Density-matrix bounds for AlNC as the Al–N bond stretches, (6e, 6o)

The model geometry is linear, with these bond lengths in Å: Al–N 1.87; C–N 1.18. From there Al–N is set to r = 1.6, 1.87, 2.2, 2.7, 3.2, 3.7 and 4.7 Å, the pieces moving rigidly. At each point H is the Coulomb Hamiltonian of 6 electrons in the 6 natural orbitals of a ¹A₁ CASSCF/def2-SVP solution, with 10 inner orbitals (7 a₁, 2 b₁, 1 b₂) kept full. This finite model is defined by its integrals in double precision, and its lower bounds say nothing about the continuum.

Orbitals at 1.87 Å (C2v labels; main atomic weights):
1 (b₂): π(C–N); N 2p 67%, C 2p 29%
2 (a₁): σ(Al–N); N 2p 48%, N 2s 29%
3 (a₁): σ on Al; Al 3s 80%, Al 3p 17%
4 (b₁), 5 (b₂): Al 3pπ
6 (a₁): σ*(Al–N); Al 3p 44%, N 2p 12%, non-valence 28%

E(r) is H's lowest singlet eigenvalue, in millihartree (mEh) from −334.085 hartree. The correlation energy will mean its depth below the restricted Hartree–Fock solution of H that is reached from Φ, the closed-shell determinant of these orbitals with most weight in that state. How do the lower bounds hold up along this path, and do MP2 or coupled cluster fall below them?

Energy bounds are rounded outwards (lower ones down, upper ones up), and MP2, CCSD and CCSD(T) energies towards E. The bounds' gaps, and the percentages that follow, come from the printed numbers, and are rounded up where marked ≤.

⟨H⟩ is linear in the one- and two-electron density matrices (the moments), so its minimum under conditions that every state obeys is a lower bound, here certified in interval arithmetic. The minimizing moments are called the optimum. With annihilators a, occupations n = a†a and their total N, ⟨B†B⟩ ≥ 0 for any linear combination B of monomials aa (D), a†a† (Q) or a†a (G). For aaa (T1) or a†aa (T2), the three-electron terms cancel in ⟨B†B + BB†⟩ ≥ 0. The moments are spin-invariant, and obey the sum rules ⟨X(N − 6)⟩ = ⟨XS_z⟩ = 0 for X = 1 or a†a.

Full CI gives the trial state Ψ (¹A₁), which is numerically exact, so the gaps below are the lower bounds' own slack.
r | natural occupations | weight of Φ | correlation energy | E ≤
1.6 Å | 2.00 1.99 1.88 0.06 0.06 0.01 | 0.94 | 39.7 | −8.612
1.87 Å | 2.00 1.99 1.89 0.06 0.06 0.01 | 0.94 | 42.0 | −42.324
2.2 Å | 2.00 1.98 1.89 0.06 0.05 0.02 | 0.94 | 44.0 | −21.865
2.7 Å | 2.00 1.98 1.90 0.05 0.05 0.02 | 0.94 | 44.1 | 28.281
3.2 Å | 2.00 1.98 1.90 0.05 0.05 0.02 | 0.94 | 42.2 | 69.382
3.7 Å | 2.00 1.99 1.90 0.05 0.05 0.02 | 0.95 | 40.4 | 99.168
4.7 Å | 2.00 1.99 1.91 0.05 0.05 0.01 | 0.95 | 38.2 | 136.733

Lower bounds, with each gap as a share of the correlation energy:
r | DQ | DQG | DQG+T1 | DQG+T1+T2
1.6 Å | −31.2 (57%) | −9.431 (2.1%) | −8.825 (0.54%) | −8.618 (0.015%)
1.87 Å | −68.2 (62%) | −43.296 (2.3%) | −42.583 (0.62%) | −42.330 (0.014%)
2.2 Å | −51.7 (68%) | −23.046 (2.7%) | −22.174 (0.70%) | −21.871 (0.014%)
2.7 Å | −4.5 (74%) | 27.154 (2.6%) | 28.022 (0.59%) | 28.276 (0.011%)
3.2 Å | 9.0 (143%) | 68.657 (1.7%) | 69.252 (0.31%) | 69.380 (≤ 0.0048%)
3.7 Å | −77.3 (437%) | 98.520 (1.6%) | 99.124 (0.11%) | 99.167 (≤ 0.0025%)
4.7 Å | −219 (931%) | 135.152 (4.1%) | 136.729 (0.010%) | 136.732 (≤ 0.0027%)
mean seconds | 0.04 | 0.08 | 0.1 | 0.5

Next is the DQG optimum, uncertified. An eigenvalue is the least value of a condition's mean square over B with coefficients of norm 1 (– if above −10⁻⁵).
r | DQG gap | largest difference from Ψ's occupations | T1 eigenvalue | T2 eigenvalue | gap closed by T1
1.6 Å | 0.819 | 0.0011 | −0.0017 | −0.0024 | 74%
1.87 Å | 0.972 | 0.0014 | −0.0019 | −0.0029 | 73%
2.2 Å | 1.181 | 0.0018 | −0.0022 | −0.0035 | 74%
2.7 Å | 1.127 | 0.0022 | −0.0022 | −0.0041 | 77%
3.2 Å | 0.725 | 0.0025 | −0.0022 | −0.0039 | 82%
3.7 Å | 0.648 | 0.0065 | −0.0029 | −0.0059 | 93%
4.7 Å | 1.581 | 0.015 | −0.0051 | −0.011 | 99.7%

At 1.87 Å, Ψ has the leading weights |222000⟩ 0.937, |220200⟩ 0.029, |220020⟩ 0.027 (digits are occupations of that point's natural orbitals, in order). The DQG optimum violates T1, for example on orbitals 3 [σ on Al] and 4, 5 [Al 3pπ]. Take B₁ = a₅↓a₅↑a₄↑ and B₂ = a₄↑a₃↓a₃↑ (braces are anticommutators).
rounded mean of | Ψ | DQG
{B₁†, B₁} = n₄↑n₅↑n₅↓ + (1−n₄↑)(1−n₅↑)(1−n₅↓) = 1 − n₄↑ − n₅↑ − n₅↓ + n₄↑n₅↑ + n₄↑n₅↓ + n₅↑n₅↓ | 0.9424 | 0.9430
{B₂†, B₂} = n₃↑n₃↓n₄↑ + (1−n₃↑)(1−n₃↓)(1−n₄↑) | 0.0276 | 0.0268
{B₁†, B₂} = [n₄↑ + (1−n₄↑)]a†₅↑a†₅↓a₃↓a₃↑ = a†₅↑a†₅↓a₃↓a₃↑ | −0.1609 | −0.1609
In the last column the cross term's size exceeds the Cauchy–Schwarz limit √(0.9430×0.0268) = 0.1590. For B = B₁ + 6B₂, ⟨B†B + BB†⟩ = 0.9430 + 36×0.0268 − 12×0.1609 = −0.0230, against 0.0052 in Ψ. Alone, this 2×2 block gives E ≥ −43.263, closing 3.4% of the gap.

That optimum also violates T2, for example on orbitals 2 [σ(Al–N)], 3 [σ on Al] and 6 [σ*(Al–N)]. Take B₁ = a†₆↓a₆↑a₃↑ and B₂ = a†₃↓a₆↑a₂↑.
rounded mean of | Ψ | DQG
{B₁†, B₁} = n₃↑n₆↑(1−n₆↓) + (1−n₃↑)(1−n₆↑)n₆↓ = n₆↓ + n₃↑n₆↑ − n₃↑n₆↓ − n₆↑n₆↓ | 0.0003 | 0.0002
{B₂†, B₂} = n₂↑(1−n₃↓)n₆↑ + (1−n₂↑)n₃↓(1−n₆↑) | 0.0001 | 0.0001
{B₁†, B₂} = −[n₆↑ + (1−n₆↑)]a†₃↑a†₃↓a₆↓a₂↑ = −a†₃↑a†₃↓a₆↓a₂↑ | 0.0000 | −0.0007
In the last column the cross term's size exceeds the Cauchy–Schwarz limit √(0.0002×0.0001) = 0.0001. For B = B₁ + B₂, ⟨B†B + BB†⟩ = 0.0002 + 0.0001 − 2×0.0007 = −0.0011, against 0.0004 in Ψ. Alone, this 2×2 block gives E ≥ −43.271, closing 2.6% of the gap.

At 4.7 Å, where the DQG gap is largest in mEh, Ψ has the leading weights |222000⟩ 0.948, |220200⟩ 0.023, |220020⟩ 0.023. The DQG optimum violates T1, for example on orbitals 3 [Al 3sσ] and 4, 5 [Al 3pπ]. Take B₁ = a₄↓a₄↑a₃↑ and B₂ = a₅↓a₅↑a₃↑.
rounded mean of | Ψ | DQG
{B₁†, B₁} = n₃↑n₄↑n₄↓ + (1−n₃↑)(1−n₄↑)(1−n₄↓) = 1 − n₃↑ − n₄↑ − n₄↓ + n₃↑n₄↑ + n₃↑n₄↓ + n₄↑n₄↓ | 0.0234 | 0.0236
{B₂†, B₂} = n₃↑n₅↑n₅↓ + (1−n₃↑)(1−n₅↑)(1−n₅↓) | 0.0234 | 0.0230
{B₁†, B₂} = [n₃↑ + (1−n₃↑)]a†₄↑a†₄↓a₅↓a₅↑ = a†₄↑a†₄↓a₅↓a₅↑ | 0.0234 | 0.0271
In the last column the cross term's size exceeds the Cauchy–Schwarz limit √(0.0236×0.0230) = 0.0233. For B = B₁ − B₂, ⟨B†B + BB†⟩ = 0.0236 + 0.0230 − 2×0.0271 = −0.0076, against 0.0000 in Ψ. Alone, this 2×2 block gives E ≥ 135.388, closing 15% of the gap.

That optimum also violates T2, for example on orbitals 1 [π(C–N)], 3 [Al 3sσ] and 5 [Al 3pπ]. Take B₁ = a†₅↓a₃↑a₁↑ and B₂ = a†₃↓a₅↑a₁↑.
rounded mean of | Ψ | DQG
{B₁†, B₁} = n₁↑n₃↑(1−n₅↓) + (1−n₁↑)(1−n₃↑)n₅↓ = n₅↓ + n₁↑n₃↑ − n₁↑n₅↓ − n₃↑n₅↓ | 0.953 | 0.947
{B₂†, B₂} = n₁↑(1−n₃↓)n₅↑ + (1−n₁↑)n₃↓(1−n₅↑) | 0.023 | 0.022
{B₁†, B₂} = −[n₁↑ + (1−n₁↑)]a†₃↑a†₃↓a₅↓a₅↑ = −a†₃↑a†₃↓a₅↓a₅↑ | 0.149 | 0.160
For B = B₁ − 5B₂, the last column gives ⟨B†B + BB†⟩ = 0.947 + 25×0.022 − 10×0.160 = −0.103, against 0.038 in Ψ. Alone, this 2×2 block gives E ≥ 135.164, closing 0.8% of the gap.

MP2, CCSD (iterated from the CISD amplitudes) and CCSD(T) are floating-point values for the same H, on the restricted Hartree–Fock solution that Φ relaxes to. A ? means that the printed bounds do not decide. Unmarked values lie above E.
r | HOMO–LUMO gap (hartree) | MP2 | CCSD | CCSD(T)
1.6 Å | 0.45 | 8.0 | −8.528 | −8.585
1.87 Å | 0.46 | −24.8 | −42.211 | −42.286
2.2 Å | 0.47 | −3.6 | −21.717 | −21.812
2.7 Å | 0.45 | 46.6 | 28.411 | 28.329
3.2 Å | 0.38 | 87.0 | 69.443 | 69.404
3.7 Å | 0.33 | 116.0 | 99.188 | 99.175
4.7 Å | 0.25 | 152.7 | 136.734 | 136.733 ?
None of the values shown falls below a lower bound.

One point's lower bound and another's upper bound enclose E(4.7 Å) − E(1.87 Å), which the trial energies put at 179.057.
conditions | at least | at most | width over that
DQG | 135.152 − (−42.324) = 177.476 | 136.733 − (−43.296) = 180.029 | 1.4%
DQG+T1 | 136.729 − (−42.324) = 179.053 | 136.733 − (−42.583) = 179.316 | 0.15%
DQG+T1+T2 | 136.732 − (−42.324) = 179.056 | 136.733 − (−42.330) = 179.063 | 0.0039%
DQG proves that 1.87 Å is the lowest of these points in this orbital space, whereas DQ cannot rule out 2.2 Å, 3.7 Å or 4.7 Å.